The dipole polarizability of a quartic sombrero well, in two dimensions

One particle moves in the 2D continuum with H = −½∇² + V and V = −9r/4 + 9r⁴/8. The positive function ψ = exp(−r³/2) solves Hψ = Eψ with E = 0, and so is the ground state. For W = r cos φ, bound α = 2⟨Wψ|(H − E)⁻¹|Wψ⟩/⟨ψ|ψ⟩ from both sides, using only averages in ψ. Bounds are rounded outwards. Widths are taken from the printed bounds; other table entries, intermediate steps and diagnostics use unrounded values.

As an exception, percentages come from the printed numbers.

The density ψ² has ⟨r⟩ ≈ 0.738488, ⟨r²⟩ ≈ 0.659455, ⟨r³⟩ ≈ 0.666667 and ⟨r⁴⟩ ≈ 0.738488. With u = rψ′/ψ, ⟨u²⟩ ≈ 2.50000, ⟨u²r⟩ ≈ 3.32320 and ⟨u²r²⟩ ≈ 4.61618, and by parts ⟨2urᵏ⟩ = −(k + 2)⟨rᵏ⟩. The angular factor Y = cos φ has mean square 1/2, and −r²∇²Y = Y.

For a trial response Fψ, the energy above E is ½⟨|∇F|²⟩, so Hylleraas's principle reads α ≥ ⟨4FW − |∇F|²⟩. With F = f(r)Y this is (1/2)⟨4fr − f′² − f²/r²⟩. The best multiple of r gives Kirkwood's α ≥ (1/2)×1.3189²/2.0000 ≈ 0.4348. Adding r² gives the matrix [2.00000, 2.21546; 2.21546, 3.29727] and source v = (1.31891, 1.33333), so f = 0.8272 r − 0.1514 r² and α ≥ (1/2)×0.889092 ≈ 0.44454.

From above, take any flow J that carries the induced charge, −∇·(ψ²J) = 2ψ²W. Then ⟨4FW − |∇F|²⟩ = ⟨|J|² − |J − ∇F|²⟩, so α ≤ ⟨|J|²⟩ (Thomson's principle), with no need for a gap. For J = aY r̂ + br∇Y, any a(r) fixes b = 2r² + ra′ + (1 + 2u)a, and α ≤ (1/2)⟨a² + b²⟩. A purely angular flow gives α ≤ 2⟨r⁴⟩ ≈ 1.477. For a = c, the bound is (1/2)[2.95395 − 2×3.95673c + Bc²], with B = 4×2.50000 − 2 ≈ 8.00000. At c ≈ 0.4946 it is α ≤ 0.4985. Two terms have B = [8.00000, 8.86186; 8.86186, 11.2107] and the source 3v, so a = 0.7989 − 0.2747 r and α ≤ 0.44589.

With n terms on each side (powers 1, 2, 3, 4, … in f, and one lower in a):
n | ms | α ≥ | α ≤ | width/α
1 | 4 | 0.434 | 0.499 | 15%
2 | 3 | 0.4445 | 0.4459 | 0.31%
3 | 4 | 0.44455 | 0.44471 | 0.036%
4 | 9 | 0.444580 | 0.444659 | 0.018%
6 | 12 | 0.44458726 | 0.44458812 | 0.00019%
8 | 25 | 0.4445872845 | 0.4445872881 | 8.1×10⁻⁷%

Before rounding, the width is exactly ⟨|J − ∇F|²⟩. The flow accounts for 84% of it at n = 1 and 94% at n = 2. Kirkwood's value, 0.434881, is 2.2% too low. Read backwards with the last row, Unsöld's α ≤ 2⟨W²⟩/Δ limits the gap Δ from E to this channel's spectrum to at most 1.484.